Weighted cluster bounds for the attractive Hubbard model on a chain with four-rings and four sites per cell at n = 1

Spin-½ electrons move on an infinite one-dimensional lattice with sites A, B, C and D in each cell. Each cell's bonds, with the far end's cell offset in brackets, are of three types:
  α: A–B, A–C
  β: B–D, C–D
  γ: C–D(1), D–B(1)
Coordination numbers are 2 for A, 3 for B and C, and 4 for D.

  H = −Σ_bonds t T_ij + Σ_sites (U/2) q_i²,

with T_ij = Σ_σ (c†_iσ c_jσ + h.c.) and q_i = n_i − 1. Here t = 1 and U = −4. There is n = 1 electron per site, and e is the ground-state energy per site. How well do clusters of 2 to 8 sites, and stars, bound e from below?

Bounds are rounded outwards (lower ones down, upper ones up), and levels are rounded down unless marked “about”. Unless stated otherwise, gaps and percentages come from the printed numbers.

Single bonds. Sharing each site's terms equally among its bonds writes H as a sum of two-site operators h.
  α, 2 per cell (1 = A, 2 = B): h = −T_12 − q_1² − (2/3) q_2². With N = 0 to 4 electrons the lowest levels are −5/3, −5/6 − (1/6)√37 ≥ −1.8472, −3, −5/6 − (1/6)√37 ≥ −1.8472 and −5/3.
  β, 2 per cell (1 = B, 2 = D): h = −T_12 − (2/3) q_1² − 0.5 q_2². The levels are −7/6, −7/12 − (1/12)√145 ≥ −1.5868, −8/3, −7/12 − (1/12)√145 ≥ −1.5868 and −7/6.
  γ, 2 per cell (1 = C, 2 = D): the same h as β.
The minima add, so e ≥ [2 × (−3) + 2 × (−2.6667) + 2 × (−2.6667)]/4 = −4.1667.

Stars. Give each site its own terms and half of each of its bonds. Its neighbours then enter through a single orbital 2, with hopping ½√(Σt²).
  A: Σt² = 2 × 1², so h = −√0.5 T_12 − 2 q_1², with lowest levels −2, −1 − 0.5√6 ≥ −2.2248, −1 − √3 ≥ −2.7321, −1 − 0.5√6 ≥ −2.2248 and −2 for N = 0 to 4.
  B and C: Σt² = 3 × 1², so h = −√0.75 T_12 − 2 q_1², with lowest levels −2, −1 − 0.5√7 ≥ −2.3229, −3, −1 − 0.5√7 ≥ −2.3229 and −2 for N = 0 to 4.
  D: Σt² = 4 × 1², so h = −T_12 − 2 q_1², with lowest levels −2, −1 − √2 ≥ −2.4143, −1 − √5 ≥ −3.2361, −1 − √2 ≥ −2.4143 and −2 for N = 0 to 4.
So e ≥ [−2.7321 + 2 × (−3.0000) − 3.2361]/4 ≥ −2.9921.

Upper bounds come from trial states. Uncorrelated sites, filled at random so as to minimize just the on-site terms, have energy −2. A Hartree–Fock state with no appreciable local spins and about equal densities on equivalent sites gives e ≤ −2.6291. Matrix-product states of bond dimension 16, 40 and 100 give e ≤ −2.6820, −2.7003 and −2.7047. A gap is the distance from a lower bound to −2.7047, relative to the energy −2 + 2.7047 = 0.7047 gained over the uncorrelated sites.

Anderson's clusters. Averaging a ground state over the lattice's symmetries keeps its energy and gives equivalent terms equal means. The equivalent sites are B ~ C. So if a cluster operator h has the same total coefficient, for each type of term, as one cell of H, then 4e = ⟨h⟩, which is at least the lowest level λ of h over all sectors of particle number and Sᶻ. Particle–hole symmetry makes a chemical potential unnecessary. A cluster's means refer to the lowest state of h, or to a mixture if there are several. Several clusters (I, II, …) may share h, and then their λ add. In equal sharing, each of them counts once for every symmetric copy that it has per cell. The table gives the lower bound on e when each total is shared equally, and when the shares are optimized. Sites are named by position, so B1 is site B of cell 1.
row | sites | shape | bonds | largest sector | equal weights | optimized | gap | seconds
(a) | A0 B0 D0; C0 D0 B1 | path; path | 1α 1β; 1β 1γ | 9 | −3.5768 | −3.4410 | 104% | 0.1
(b) | A0 B0 D0; A0 C0 D1 | path; path | 1α 1β; 1α 1γ | 9 | −3.5443 | −3.5443 | 119% | <0.1
(c) | A0 C0 D0 B1 | path | 1α 1β 1γ | 36 | −3.4380 | −3.4348 | 104% | <0.1
(d) | A0 C0 D0 D1 | star | 1α 1β 1γ | 36 | −3.0879 | −3.0879 | 54% | <0.1
(e) | A0 B0 C0 D0 B1 | 4-ring, one dangling site | 2α 2β 1γ | 100 | −3.1371 | −3.1111 | 58% | <0.1
(f) | A0 B0 C0 D0 D1 | 4-ring, one dangling site | 2α 2β 1γ | 100 | −3.1544 | −2.9985 | 42% | 0.1
(g) | A0 B0 C0 D0 B1 D1 | two 4-rings | 2α 3β 2γ | 400 | −2.9854 | −2.8811 | 25% | 0.6
(h) | D0 A1 B1 C1 D1 D2 | 4-ring, two dangling sites | 2α 2β 2γ | 400 | −2.9480 | −2.9478 | 34% | 0.2
(i) | A0 B0 C0 D0 A1 B1 D1 | two 4-rings, one dangling site | 3α 3β 2γ | 1225 | −2.9354 | −2.8493 | 21% | 2
(j) | C0 D0 A1 B1 C1 D1 B2 | two 4-rings, one dangling site | 2α 3β 3γ | 1225 | −2.9200 | −2.8381 | 19% | 2
(k) | A0 B0 C0 D0 A1 B1 C1 D1 | three 4-rings | 4α 4β 2γ | 4900 | −2.9698 | −2.8310 | 18% | 9
(l) | C0 D0 A1 B1 C1 D1 B2 D2 | three 4-rings | 2α 4β 4γ | 4900 | −2.8784 | −2.7831 | 11% | 9
With equal weights (e), (f) and (k) each lose to some smaller cluster. Optimized, (i) with 7 sites beats every equal-weight row.

Number the sites as listed, from 1. Row (a) has bonds α 12, β 23 in I and β 12, γ 23 in II. Its optimized weights round to
  h on I = −2 T_12 − 1.02 T_23 − 2 q_1² − 2.47 q_2² + 0.09 q_3².
  h on II = −0.98 T_12 − 2 T_23 + 0.07 q_1² − 1.6 q_3² − 2.09 q_2².
With 0, 1, 2, … electrons the lowest levels are about −4.38, −5.08, −7.163, −7.167, −7.163, −5.08, −4.38 on I; −3.62, −4.45, −6.599, −6.602, −6.599, −4.45, −3.62 on II. The proved minima give e ≥ [−7.1666 − 6.6021]/4 ≥ −3.4422. A separate certificate, not shown, has less rounded coefficients, and its own minima over all particle numbers give −3.4410.

Row (f) has bonds α 12 13, β 24 34, γ 35. Its optimized weights round to
  h = −0.39 T_12 − 1.61 T_13 − 0.26 T_24 − 1.74 T_34 − 2 T_35 − 2 q_1² + 0.24 q_2² − 4.24 q_3² − 0.63 q_4² − 1.37 q_5².
The levels are about −8.00, −8.89, −11.68, −11.989, −11.994, −11.989, −11.994, −11.989, −11.68, −8.89, −8.00. The proved minimum gives e ≥ −11.9942/4 ≥ −2.9986. A separate certificate with less rounded coefficients gives −2.9985.

Row (g) has bonds α 12 13, β 24 34 56, γ 36 45. Its optimized weights round to
  h = −0.5 T_12 − 1.5 T_13 − 0.14 T_24 − 1.26 T_34 − 0.6 T_56 − 1.62 T_36 − 0.38 T_45 − 2 q_1² + 0.18 q_2² − 4 q_3² − 0.18 q_5² − 0.4 q_4² − 1.6 q_6².
The levels are about −8.00, −8.77, −10.83, −11.13, −11.44, −11.528, −11.524, −11.528, −11.44, −11.13, −10.83, −8.77, −8.00. The proved minimum gives e ≥ −11.5283/4 ≥ −2.8821. A separate certificate with less rounded coefficients gives −2.8811.

Row (j) has bonds α 34 35, β 12 46 56, γ 16 24 67. In its certificate, h is the sum over rows of the coefficient times the average of the operators.
operators | equal share | mean at equal shares (uncertified) | optimized coefficient, rounded
T_ij on α bonds, total −2:
  T_34 | 1/2 | 1.05 | −1.29
  T_35 | 1/2 | 1.17 | −0.71
T_ij on β bonds, total −2:
  T_12 | 1/3 | 1.14 | −0.29
  T_46 | 1/3 | 0.32 | −1.18
  T_56 | 1/3 | 0.68 | −0.53
T_ij on γ bonds, total −2:
  T_16 | 1/3 | 0.81 | −0.68
  T_24 | 1/3 | 0.97 | −0.84
  T_67 | 1/3 | 1.28 | −0.48
q_i² on B and C, total −4:
  q_1² | 1/4 | 0.76 | −0.46
  q_4² | 1/4 | 0.74 | −3.01
  q_5² | 1/4 | 0.76 | −0.53
  q_7² | 1/4 | 0.81 | 0
q_i² on D, total −2:
  q_2² | 1/2 | 0.74 | −0.25
  q_6² | 1/2 | 0.70 | −1.75
The terms that leave no choice add −2 q_3².
The levels are about −8.00, −8.62, −10.24, −10.39, −10.92, −11.01, −11.352, −11.30, −11.352, −11.01, −10.92, −10.39, −10.24, −8.62, −8.00. The proved minimum gives e ≥ −11.3522/4 ≥ −2.8381. Equal weights let ⟨T_12⟩ exceed ⟨T_46⟩ by 0.82, and the optimum brings both to about 0.59.

Reweighting (j) gains 0.0819, or 38% of its gap at equal weights. By the unrounded bounds of separate runs, reweighting only T_ij gives 38% of that gain and only q_i² gives 8%.

The gap 0.1334 of (j) splits among the terms of H by the difference of their uncertified means:
term | coefficient per site | mean in the bound | in the best trial state | part of the gap
T_ij on α bonds | −0.5 | 1.024 | 0.898 | 0.063
T_ij on β bonds | −0.5 | 0.587 | 0.586 | 0.001
T_ij on γ bonds | −0.5 | 1.097 | 0.803 | 0.147
q_i² on A | −0.5 | 0.765 | 0.812 | −0.024
q_i² on B and C | −1 | 0.749 | 0.780 | −0.031
q_i² on D | −0.5 | 0.705 | 0.751 | −0.023

Result: −2.7831 ≤ e ≤ −2.7047, a gap of 11%. The lower bound comes from row (l), by a separate certificate that is not shown. The best mean-field energy found, −2.6291, is too high by 0.0756 to 0.1540.